A ladder of bounds on the lowest ¹A₁, ³A₁ and ³B₂ levels of BeH₂⁴⁺ (isosceles triangle with apex angle 75°, R = 1.25 bohr)

Two electrons move in the continuum around fixed nuclei: H(1) and H(2) are each a distance R from Be, at an angle of 75°, where R = 1.25. In atomic units Ĥ = h₁ + h₂ + 1/r₁₂, with h = −∇²/2 − 1/r_H(1) − 4/r_Be − 1/r_H(2). Energies omit the nuclear repulsion, 2·4/1.25 + 1/1.522 ≈ 7.057. The point group is C2v, with H(1) at (0, 0.76, −0.66), Be at (0, 0, 0.33) and H(2) at (0, −0.76, −0.66). In each of the sectors ¹A₁ (totally symmetric), ³A₁ and ³B₂ (transforming like y), the levels are E₀ ≤ E₁ ≤ …, with each multiplet counted once. Enclose E₀.

Bounds are rounded outwards (lower ones and ρ down, upper ones up). Percentage gaps come from the printed numbers.

The simplest bound unites the centres. With the hydrogen-like g_A = −∇²/2 − 6/r_A, h = (1/6)g_H(1) + (2/3)g_Be + (1/6)g_H(2), so dropping the repulsion and filling each g's shells gives at least −36 for singlets (1s²) and −22.5 for triplets (1s 2s). The states of h below −0.86 are counted by the eigenvalues above 1 of its Birman–Schwinger kernel. Expanding that in 1950 Sturmians, with a bound on the rest, shows that eigenvalue number 31 is at most 0.941, so there are only 30: 13×a₁ + 7×b₂ + 7×b₁ + 3×a₂. Gaussian orbitals |i⟩ approximate those, and 7×a₁ + 4×b₂ + 3×b₁ + a₂ more allow for correlation. Bounds on their residuals prove h ≥ Σ eᵢ|i⟩⟨i| − 0.86(1 − P), where P projects on all 45. These are the main ones used below, with their radius about the centre of charge, their mean inverse distance from each kind of centre (which shows where they sit) and their e:

orbital | √⟨r²⟩ | ⟨1/r_H(1)⟩ | ⟨1/r_Be⟩ | e
1a₁ | 0.535 | 0.81 | 3.99 | −9.613
2a₁ | 1.10 | 1.18 | 1.11 | −4.133
1b₂ | 1.19 | 0.98 | 1.04 | −3.679
3a₁ | 1.5 | 0.55 | 1.09 | −3.045
2b₂ | 1.7 | 0.80 | 0.74 | −2.197
4a₁ | 2.0 | 0.68 | 0.68 | −2.054
5a₁ | 2.0 | 0.61 | 0.61 | −1.903
3b₂ | 2.6 | 0.48 | 0.53 | −1.731
4b₂ | 3.6 | 0.41 | 0.39 | −1.185

¹A₁ has 20·21/2 (a₁⊗a₁) + 11·12/2 (b₂⊗b₂) + 10·11/2 (b₁⊗b₁) + 4·5/2 (a₂⊗a₂) = 341 configurations. ³A₁ has 20·19/2 (a₁⊗a₁) + 11·10/2 (b₂⊗b₂) + 10·9/2 (b₁⊗b₁) + 4·3/2 (a₂⊗a₂) = 296 configurations. ³B₂ has 20·11 (a₁⊗b₂) + 10·4 (b₁⊗a₂) = 260 configurations. Without repulsion a configuration has its bare energy, the sum of its e. A state with an electron outside P is only known to lie above −9.613 − 0.86 = −10.473, a ceiling on every bound from these orbitals. Bazley's projection restores part of the repulsion: by Cauchy–Schwarz, 1/r₁₂ is at least the operator that is (Q r₁₂ Q)⁻¹ on a set Q of configurations and 0 elsewhere, so that replacement lowers every level.

Alone in Q, a configuration is lifted by 1/⟨r₁₂⟩, which is less than its true ⟨1/r₁₂⟩, while the others stay at their bare energies. The lowest few are:

sector | configuration | bare | ⟨r₁₂⟩ | bare + 1/⟨r₁₂⟩ | ⟨1/r₁₂⟩
¹A₁ | (1a₁)² | −9.613 − 9.613 = −19.226 | 0.5486 | −17.40 | 2.49
¹A₁ | 1a₁ 2a₁ | −9.613 − 4.133 = −13.746 | 1.213 | −12.92 | 1.11
¹A₁ | 1a₁ 3a₁ | −9.613 − 3.045 = −12.658 | 1.326 | −11.90 | 1.05
¹A₁ | 1a₁ 4a₁ | −9.613 − 2.054 = −11.667 | 1.997 | −11.17 | 0.684
³A₁ | 1a₁ 2a₁ | −9.613 − 4.133 = −13.746 | 1.278 | −12.96 | 0.911
³A₁ | 1a₁ 3a₁ | −9.613 − 3.045 = −12.658 | 1.369 | −11.93 | 0.870
³A₁ | 1a₁ 4a₁ | −9.613 − 2.054 = −11.667 | 2.013 | −11.17 | 0.624
³A₁ | 1a₁ 5a₁ | −9.613 − 1.903 = −11.516 | 1.981 | −11.01 | 0.595
³B₂ | 1a₁ 1b₂ | −9.613 − 3.679 = −13.292 | 1.254 | −12.49 | 0.943
³B₂ | 1a₁ 2b₂ | −9.613 − 2.197 = −11.810 | 1.703 | −11.22 | 0.709
³B₂ | 1a₁ 3b₂ | −9.613 − 1.731 = −11.344 | 2.483 | −10.94 | 0.505
³B₂ | 1a₁ 4b₂ | −9.613 − 1.185 = −10.798 | 3.373 | −10.50 | 0.377

With Q made of all configurations of the lowest orbitals (44 s in all), each sector's first two levels are bounded as follows:

orbitals | size of Q in ¹A₁ | E₀ ≥ | E₁ ≥ | size of Q in ³A₁ | E₀ ≥ | E₁ ≥ | size of Q in ³B₂ | E₀ ≥ | E₁ ≥
1 | 1 | −17.404 | −13.746 | 0 | −13.746 | −12.658 | 0 | −13.292 | −11.810
2 | 3 | −17.370 | −12.895 | 1 | −12.964 | −12.658 | 0 | −13.292 | −11.810
3 | 4 | −17.368 | −12.892 | 1 | −12.964 | −12.658 | 2 | −12.493 | −11.810
4 | 5 | −17.365 | −12.891 | 1 | −12.964 | −12.658 | 2 | −12.493 | −11.810
6 | 10 | −17.331 | −12.887 | 4 | −12.958 | −11.920 | 6 | −12.480 | −11.344
9 | 21 | −17.323 | −12.860 | 12 | −12.939 | −11.919 | 10 | −12.479 | −11.344
13 | 34 | −17.317 | −12.850 | 21 | −12.933 | −11.915 | 21 | −12.459 | −11.206
30 | 153 | −17.299 | −12.838 | 123 | −12.924 | −11.888 | 112 | −12.450 | −11.188
37 | 240 | −17.247 | −12.803 | 203 | −12.904 | −11.863 | 177 | −12.429 | −11.169
45 | 341 | −17.041 | −12.749 | 296 | −12.880 | −11.842 | 260 | −12.405 | −11.154

For a normalized ψ of K symmetrized correlated Gaussians, λ = ⟨Ĥ⟩ is an upper bound and r = (Ĥ − λ)ψ is the residual. If λ < ρ ≤ E₁, then (Ĥ − E₀)(Ĥ − ρ) ≥ 0, which gives Temple's E₀ ≥ λ − ‖r‖²/(ρ − λ). Even with half its kinetic energy, h is certified to stay above −18.6. So with T the electrons' kinetic energy and any s > 0, Ĥ + c ≥ (T + s)/2 for c = 37.2 + s/2. Dividing the product by Ĥ + c discounts the residual's short wavelengths, and gives the weighted bound E₀ ≥ λ − μ(ρ + c)/(ρ − λ) for a certified μ ≥ 2⟨r|(T + s)⁻¹|r⟩. Both norms are rounded up far enough to cover the rounding of λ.

¹A₁ has ρ = −12.749, s = 10 and c = 42.2:

K | λ | ‖r‖² | μ | Temple's bound | weighted bound | seconds
2 | −16.540 | 119 | 0.714 | −48.0 | −22.087 | 0.2
4 | −16.802 | 74.9 | 0.180 | −35.3 | −18.110 | 0.3
8 | −16.870 | 39.5 | 0.0288 | −26.46 | −17.076 | 0.4
16 | −16.8820 | 18.0 | 0.00418 | −21.24 | −16.9118 | 0.6
32 | −16.88360 | 5.85 | 0.000403 | −18.30 | −16.88648 | 1.2
64 | −16.883754 | 2.37 | 2.67×10⁻⁵ | −17.457 | −16.883945 | 4.0
128 | −16.8837631 | 1.19 | 2.48×10⁻⁶ | −17.172 | −16.8837808 | 13

In the last row ρ − λ = 4.1347631, so the weighted bound subtracts 2.48×10⁻⁶·29.451/4.1347631 ≤ 0.0000177.

³A₁ has ρ = −11.842, s = 10 and c = 42.2:

K | λ | ‖r‖² | μ | Temple's bound | weighted bound | seconds
4 | −12.722 | 54.4 | 0.187 | −74.6 | −19.174 | 0.1
8 | −12.828 | 39.8 | 0.0734 | −53.2 | −15.088 | 0.2
16 | −12.861 | 19.3 | 0.0160 | −31.9 | −13.338 | 0.5
32 | −12.8687 | 8.52 | 0.00200 | −21.17 | −12.9279 | 1.3
64 | −12.86950 | 3.50 | 0.000215 | −16.28 | −12.87586 | 3.5
128 | −12.869589 | 1.39 | 2.03×10⁻⁵ | −14.23 | −12.870189 | 11
256 | −12.869596 | 0.835 | 3.70×10⁻⁶ | −13.683 | −12.869706 | 46

In the last row ρ − λ = 1.027596, so the weighted bound subtracts 3.70×10⁻⁶·30.358/1.027596 ≤ 0.000110.

³B₂ has ρ = −11.154, s = 10 and c = 42.2:

K | λ | ‖r‖² | μ | Temple's bound | weighted bound | seconds
4 | −12.266 | 51.5 | 0.185 | −58.6 | −17.432 | 0.09
8 | −12.360 | 31.9 | 0.0592 | −38.9 | −13.884 | 0.2
16 | −12.388 | 15.7 | 0.0114 | −25.2 | −12.675 | 0.4
32 | −12.3927 | 6.76 | 0.00152 | −17.86 | −12.4308 | 1
64 | −12.39334 | 2.93 | 0.000178 | −14.76 | −12.39780 | 3.0
128 | −12.393404 | 1.13 | 2.04×10⁻⁵ | −13.306 | −12.393916 | 11
256 | −12.393410 | 0.906 | 4.11×10⁻⁶ | −13.125 | −12.393513 | 46

In the last row ρ − λ = 1.239410, so the weighted bound subtracts 4.11×10⁻⁶·31.046/1.239410 ≤ 0.000103.

Here are the lower bounds together. In brackets is each one's gap to the best upper bound, relative to the ionization energy (the ion's ground energy, from a separate trial function, less this level's upper bound: −9.610 + 16.883 = 7.273 for ¹A₁, −9.610 + 12.869 = 3.259 for ³A₁, −9.610 + 12.393 = 2.783 for ³B₂).

method | ¹A₁ | ³A₁ | ³B₂
united centres | −36 (263%) | −22.5 (296%) | −22.5 (363%)
bare | −19.226 (32%) | −13.746 (27%) | −13.292 (32%)
Bazley, one configuration | −17.404 (7.2%) | −12.964 (2.9%) | −12.495 (3.7%)
Bazley, 45 orbitals | −17.041 (2.2%) | −12.880 (0.32%) | −12.405 (0.42%)
Temple | −17.172 (4.0%) | −13.683 (25%) | −13.125 (26%)
weighted | −16.8837808 (0.00024%) | −12.869706 (0.0034%) | −12.393513 (0.0037%)
E₀ ∈ | [−16.8837808, −16.8837631] | [−12.869706, −12.869596] | [−12.393513, −12.393410]

³A₁ − ¹A₁ is in [4.0140571, 4.0141848], and the first row whose bound on ³A₁ proves that order is "bare". ³B₂ − ¹A₁ is in [4.4902501, 4.4903708], and the first row whose bound on ³B₂ proves that order is "bare". Adding at least 7.057 for the centres puts ¹A₁ above −9.827, at least 3.770 above separated ground-state Be²⁺ + H⁺ + H⁺ (at most −(4 − 5/16)² ≤ −13.597, by a screened 1s² trial function). Adding at least 7.057 for the centres puts ³A₁ above −5.813, at least 2.687 above separated ground-state Be³⁺ + H + H⁺ (−8 − 1/2 = −8.5). The lowest triplet is ³A₁, as the same methods give ³B₂ ≥ −12.393513, ³B₁ ≥ −12.053 and ³A₂ ≥ −10.938. The last trial functions have these means, which are not bounds (Σ runs over the electrons, and equivalent centres are averaged):

state | kinetic energy | r₁₂ | 1/r₁₂ | Σ1/r_H(1) | Σ1/r_Be
¹A₁ | 13.587 | 0.622 | 2.180 | 1.631 | 7.347
³A₁ | 10.160 | 1.39 | 0.835 | 1.969 | 4.981
³B₂ | 9.852 | 1.39 | 0.846 | 1.795 | 4.875